Three proposed lower bounds for masses 5, 1 and ∞ and charges −1, −2 and 8

In the 3D continuum (ħ = 1), three particles with masses 5, 1 and ∞ and charges −1, −2 and 8 have
H = p₁²/10 + p₂²/2 + 2/r₁₂ − 8/r₁₃ − 16/r₂₃.
E is the bottom of the spectrum, with particle 3 fixed.
Test these claims.
(a) In exp(−40r₁₃ − 16r₂₃), H has a mean of −260.478 and a variance of 583.2. The continuum starts at −160, so by Temple's inequality E ≥ −260.478 − 583.2/(260.478 − 160).
(b) Particle 1 has at least −160, and screens particle 2's attraction from 16 to 14, so E ≥ −160 − 1·14²/2.
(c) 1/r₁₂ ≥ 1/(r₁₃ + r₂₃) ≥ (1/r₁₃ + 1/r₂₃)/4 lowers both attractions by 1/2, so E ≥ −5·(15/2)²/2 − (31/2)²/2.

Final and intermediate bounds are rounded outwards (lower ones down, upper ones up) unless marked otherwise, with their coefficients rounded in the safe direction and a claim's variance up. The gap comes from the printed bounds.

1. A trial state. Any state's mean energy bounds E from above. Put r₁₂ = x + y, r₁₃ = x + z, r₂₃ = y + z, with volume r₁₂r₁₃r₂₃ dx dy dz. For the weight exp(−αx − βy − γz), let Π = αβγ. In units of 1/Π³, the overlap (the integral of 1) is 2(α + β + γ)(αβ + αγ + βγ) − 4Π, and the integral of 1/r₁₂ is 2α²β² + (α + β + γ)Π. By parts, ψ = e^(−F) has ⟨p²⟩ = ⟨∇²F⟩/2. Take ψ = exp(−4r₁₃ − 3r₂₃/2).
ψ² has (α, β, γ) = (8, 3, 11), Π = 264 and overlap 2·22·145 − 4·264 = 5324. 1/r₁₂ gives 2·24² + 5808 = 6960, 1/r₁₃ gives 2·88² + 5808 = 21296 and 1/r₂₃ gives 2·33² + 5808 = 7986.
Then p₁² gives 4·21296 = 85184 and p₂² gives (3/2)·7986 = 11979. The kinetic energy is 0.1·85184 + (1/2)·11979 = 14507.9 and the net attraction is −2·6960 + 8·21296 + 16·7986 = 284224.
Multiplying the exponents by λ gives ⟨H⟩ ≤ 2.725λ² − 53.3854λ. At λ ≈ 9.795, E ≤ −53.3854²/(4·2.725) ≤ −261.46.

2. A bound that holds. Without 2/r₁₂ the ground state is exp(−40r₁₃ − 16r₂₃), at −160 − 128 = −288, and the next level is 96 higher. The bare ground state has ⟨r₁₂⟩ = 3/80 + 3/32 − (3·40² + 7·40·16 + 3·16²)/(2·56³) ≤ 0.1027, so by Cauchy–Schwarz 2/r₁₂ is at least 2/0.1027 times its projector. That lifts this one state and leaves the next level where it is.
E ≥ −288 + min(2/0.1027, 96) ≥ −268.53.

3. The claims.
(a) comes to about −266.28, which the bounds here don't decide. The argument fails. Temple needs a lower bound on the second level, and the tail −14/r puts infinitely many levels below −160. Dropping the repulsion proves only that the second level is at least −192.
(b) comes to −258, and is false: the trial state lies at least 3.46 below it. By Newton's theorem 2/r₂₃ is the most that a spherical cloud can repel, so this is an upper bound.
(c) comes to −260.75, and is false: the trial state lies at least 0.71 below it. The second inequality is reversed: at the radii 1/40 and 1/8 its sides are 6.67 and 12.

Result: −268.53 ≤ E ≤ −261.46. The gap is 2.7% of the trial state's total binding, 261.46.